Bounds on the magnetization curve of the spin-1 Heisenberg antiferromagnet on the square-hexagon-dodecagon lattice, J = (1, 2/3, 1/4)

Spins 1 sit on the infinite square-hexagon-dodecagon lattice (4.6.12). Its 2D cell has twelve sites (A1 to A12), and A10(−1,1) is A10 shifted by (−1,1) cells. Each cell's 18 bonds form three symmetry classes:
class 1, J₁ = 1: A1–A4, A2–A3, A5–A6, A7–A9, A8–A11, A10–A12 (making dimers)
class 2, J₂ = 2/3: A1–A2, A3–A4, A5–A11, A6–A8, A7–A10, A9–A12 (making dimers)
class 3, J₃ = 1/4: A1–A5, A2–A10(−1,1), A3–A8(0,1), A4–A9, A6–A7, A11–A12(−1,0) (making dimers)
H = Σ J Sᵢ·Sⱼ − h Σ Sᶻᵢ counts each bond once, with ħ = 1. Bound the ground-state energy per site e at every h ≥ 0, and the field h* at which all spins become polarized.

Decimal bounds and ranges are rounded outwards (lower ends down, upper ends up). Gaps come from the rounded bounds.

Let c₁, c₂, c₃ be the mean of ⟨S·S⟩ over each class, and m that of ⟨Sᶻ⟩. Then e = (1/2)c₁ + (1/3)c₂ + (1/8)c₃ − hm. A piece with total spin T has Tᶻ ≤ T, so any rising line under its levels, plotted against T, is an operator inequality in Tᶻ. Averaged over the piece's symmetry copies, it holds for these means in any state. S₁, S₂, … are a piece's spins as listed, and a sum of spins shares its letter with its quantum number.

The bond A1–A4 has levels −2, −1, 1 at T = 0, 1, 2, so c₁ ≥ max[−2, 2m − 2, 4m − 3].
The bond A1–A2 likewise gives c₂ ≥ max[−2, 2m − 2, 4m − 3].
The bond A1–A5 likewise gives c₃ ≥ max[−2, 2m − 2, 4m − 3].
(a) On the square {A1, A3, A2, A4} (opposite corners first), K = S₁+S₂, L = S₃+S₄ and T = K+L give K·L = (1/2)T(T+1) − (1/2)L(L+1) − (1/2)K(K+1). Its lowest level for each T is −6, −5, −3, 0, 4 at T = 0, 1, 2, 3, 4, and Tᶻ averages to 4m. So
  2c₁ + 2c₂ ≥ max[−6, 4m − 6, 8m − 7, 12m − 9, 16m − 12].
(b) On the two-arm star {A1, A4, A5}, K = S₂+S₃ and T = S₁+K give S₁·K = (1/2)T(T+1) − (1/2)K(K+1) − 1. Its lowest level for each T is −2, −3, −1, 2 at T = 0, 1, 2, 3, and Tᶻ averages to 3m. So
  c₁ + c₃ ≥ max[−3, 6m − 5, 9m − 7].

Minimizing e under these, with c₁ ≤ 1, c₂ ≤ 1, c₃ ≤ 1 and |m| ≤ 1, gives a broken line:
h | optimal c₁, c₂, c₃ | optimal m | e ≥
0 to 3/4 | −2, −1, −1 | 0 | −35/24
3/4 to 23/12 | −3/2, −1, −3/2 | 1/4 | −61/48 − (1/4)h
23/12 to 19/6 | −1, −1/2, −1 | 1/2 | −19/24 − (1/2)h
19/6 to 23/6 | 0, 0, 0 | 3/4 | −(3/4)h
above 23/6 | 1, 1, 1 | 1 | 23/24 − h
As e is concave in h, and its slope is at least −1, only the corners need proof, each by a positive combination of the inequalities:
  h = 0: e = (1/24)c₁ + (1/3)(c₁ + c₂) + (1/8)(c₁ + c₃) ≥ −1/12 − 1 − 3/8 = −35/24
  h = 3/4: e = (1/24)(c₁ − 2m) + (1/3)(c₁ + c₂ − 2m) + (1/8)(c₁ + c₃) ≥ −1/12 − 1 − 3/8 = −35/24
  h = 23/12: e = (1/6)(c₁ − 2m) + (1/8)(c₃ − 2m) + (1/3)(c₁ + c₂ − 4m) ≥ −1/3 − 1/4 − 7/6 = −7/4
  h = 19/6: e = (1/6)(c₁ − 4m) + (1/8)(c₃ − 4m) + (1/3)(c₁ + c₂ − 6m) ≥ −1/2 − 3/8 − 3/2 = −19/8
  h = 23/6: e = (1/2)(c₁ − 4m) + (1/3)(c₂ − 4m) + (1/8)(c₃ − 4m) ≥ −3/2 − 1 − 3/8 = −23/8

Trial states give upper bounds. In the cone state the spins have azimuth 0° at A1, 180° at A2, 0° at A3, 180° at A4, 180° at A5, 0° at A6, 180° at A7, 180° at A8, 0° at A9, 0° at A10, 0° at A11, 180° at A12 in every cell, and one polar angle θ. So e ≤ −(23/24) sin²θ + (23/24) cos²θ − h cos θ, which is least at cos θ = (6/23)h, up to 1.
State 1 has each class-1 bond at its lowest level with T = Tᶻ = 0: c₁ = −2, c₂ = 0, c₃ = 0 and m = 0, so e ≤ −1.
State 2 has all spins up: c₁ = 1, c₂ = 1, c₃ = 1 and m = 1, so e ≤ 23/24 − h.

The pieces are added one at a time below. Gaps are relative to 1.000, the size of the trial energy at h = 0. The last column is what the inequalities allow once e is at most the trial energy, before that is rounded.
h | e ≥ from bonds | with (a) | with (b) | e ≤ | gap | m over its saturated value
0 | −1.917 | −1.584 | −1.459 | −1.000 (state 1) | 46% | ≤ 0.40
1 | −1.917 | −1.584 | −1.521 | −1.088 (cone) | 43% | ≤ 0.60
2 | −1.959 | −1.792 | −1.792 | −1.480 (cone) | 31% | 0.01 to 0.77
3 | −2.459 | −2.292 | −2.292 | −2.132 (cone) | 16% | 0.35 to 0.90

Above h = 23/6 the lower bound equals the polarized state's energy, so h* ≤ 23/6 < 3.834. The cone is lower than that state up to h = 23/6. So h* = 23/6 exactly.